Temple and Schur bounds for V₅ as a 5-site fragment of the triangular lattice

Sites 1, 3, 4 are V⁴⁺ (s = 1/2); sites 2, 5 are V³⁺ (s = 1). H = Σ J Sᵢ·Sⱼ over 5 bonds (model values, cm⁻¹):
J = 40 on 1–3, 1–4, 4–5
J = 30 on 2–3, 3–4
Bound E(S), the lowest energy of total spin S, and find the ground state's spin.

Bounds are rounded outwards (lower ones down, upper ones up), and the terms of Schur's sum are rounded up. Errors and differences come from the printed numbers.

With S(…) summing spins, H is H₀ = 40 S₁·S₃ + 40 S(1,3,5)·S₄ plus V = 30 S₂·S₃ − 10 S₃·S₄. If S(1,3), S(1,3,5) and S(1,3,4,5) have spins a, b and c, H₀ has Kambe's levels ε = 20 a(a+1) − 20 b(b+1) + 20 c(c+1) − 45. Piece by piece,
  30 S₂·S₃ ≥ −30×(1/2)×(1 + 1) = −30
  −10 S₃·S₄ ≥ −10×(1/2)×(1/2) = −2.5
So V ≥ −30 − 2.5 = −32.5.

By Weyl, a sector's nth level is at least its nth ε − 32.5; ρ is this bound for n = 2. Its first Kambe state has ⟨H⟩ = η ≥ E, where each bond of V adds J × projection factors × the dot product of the groups it joins. V's squared elements w to other states follow from 6j symbols, and only nonzero ones are listed. Temple gives E ≥ η − Σw/(ρ − η) if η < ρ. The Schur complement gives E ≥ L if L < ρ and Σ w/(ε − 32.5 − L) ≤ η − L.

S = 1/2, 6 multiplets: (a, b, c) = (0, 1, 1/2) at ε = −70, (1, 2, 3/2) at −50, (1, 1, 1/2) at −30, (0, 1, 3/2) at −10, …
  η = −70 + 0 + 0 = −70, and ρ = −82.5.
  To (1, 2, 3/2) at −50: w = 30²×5/36 = 125
  To (1, 1, 1/2) at −30: w = (4×30 − 3×10)²×1/72 = 112.5
  To (1, 0, 1/2) at 10: w = (4×30 + 3×10)²×1/144 = 156.25
  To (1, 1, 3/2) at 30: w = 30²×1/36 = 25
  Temple fails, as η ≥ ρ.
  Schur: L = −91.1 works, as 125/8.6 + 112.5/28.6 + 156.25/68.6 + 25/88.6 ≤ 14.54 + 3.94 + 2.28 + 0.29 = 21.05 ≤ 21.1.

S = 3/2, 7 multiplets: (a, b, c) = (0, 1, 1/2) at ε = −70, (1, 2, 3/2) at −50, (1, 1, 1/2) at −30, (0, 1, 3/2) at −10, …
  η = −70 + 0 + 0 = −70, and ρ = −82.5.
  To (1, 2, 3/2) at −50: w = 30²×25/72 = 312.5
  To (1, 1, 1/2) at −30: w = (2×30 + 3×10)²×1/72 = 112.5
  To (1, 0, 1/2) at 10: w = (2×30 − 3×10)²×1/144 = 6.25
  To (1, 1, 3/2) at 30: w = 30²×5/72 = 62.5
  Temple fails, as η ≥ ρ.
  Schur: L = −96.5 works, as 312.5/14 + 112.5/34 + 6.25/74 + 62.5/94 ≤ 22.33 + 3.31 + 0.09 + 0.67 = 26.4 ≤ 26.5.

S = 5/2, 4 multiplets: (a, b, c) = (1, 2, 3/2) at ε = −50, (0, 1, 3/2) at −10, (1, 1, 3/2) at 30, (1, 2, 5/2) at 50.
  η = −50 + 30×(3/10)×(3/2) − 10×(1/4)×(−3/2) = −32.75, and ρ = −42.5.
  To (0, 1, 3/2) at −10: w = (2×30 − 5×10)²×1/160 = 0.625
  To (1, 1, 3/2) at 30: w = (2×30 − 5×10)²×1/320 = 0.3125
  To (1, 2, 5/2) at 50: w = 30²×7/200 = 31.5
  Temple fails, as η ≥ ρ.
  Schur: L = −42.6 works, as 0.625/0.1 + 0.3125/40.1 + 31.5/60.1 ≤ 6.25 + 0.01 + 0.53 = 6.79 ≤ 9.85.

Diagonalization certifies −83.309 ≤ E(1/2) ≤ −83.308. Errors from that upper end, relative to η − E ≈ −70 + 83.308 = 13.308, with Schur and Ritz keeping the lowest Kambe states exactly:
  Weyl: ≥ −102.5 (144%)
  1 state: ≥ −91.1 (59%), ≤ −70 (100%)
  2 states: ≥ −84.8 (11%), ≤ −80.5 (21%)
  3 states: ≥ −85.1 (13%), ≤ −80.7 (20%)
  5 states: ≥ −83.409 (0.76%), ≤ −82.91 (3.0%)
Schur's bound holds at every size, but need not rise with it.

For other spins Weyl gives E(7/2) ≥ 17.5 from (1, 2, 5/2). That leaves S = 1/2 and 3/2 open. With every sector diagonalized, E(3/2) ≤ −86.67 and any other spin has E ≥ −83.309, so 3/2 is lowest, by at least 3.361 cm⁻¹.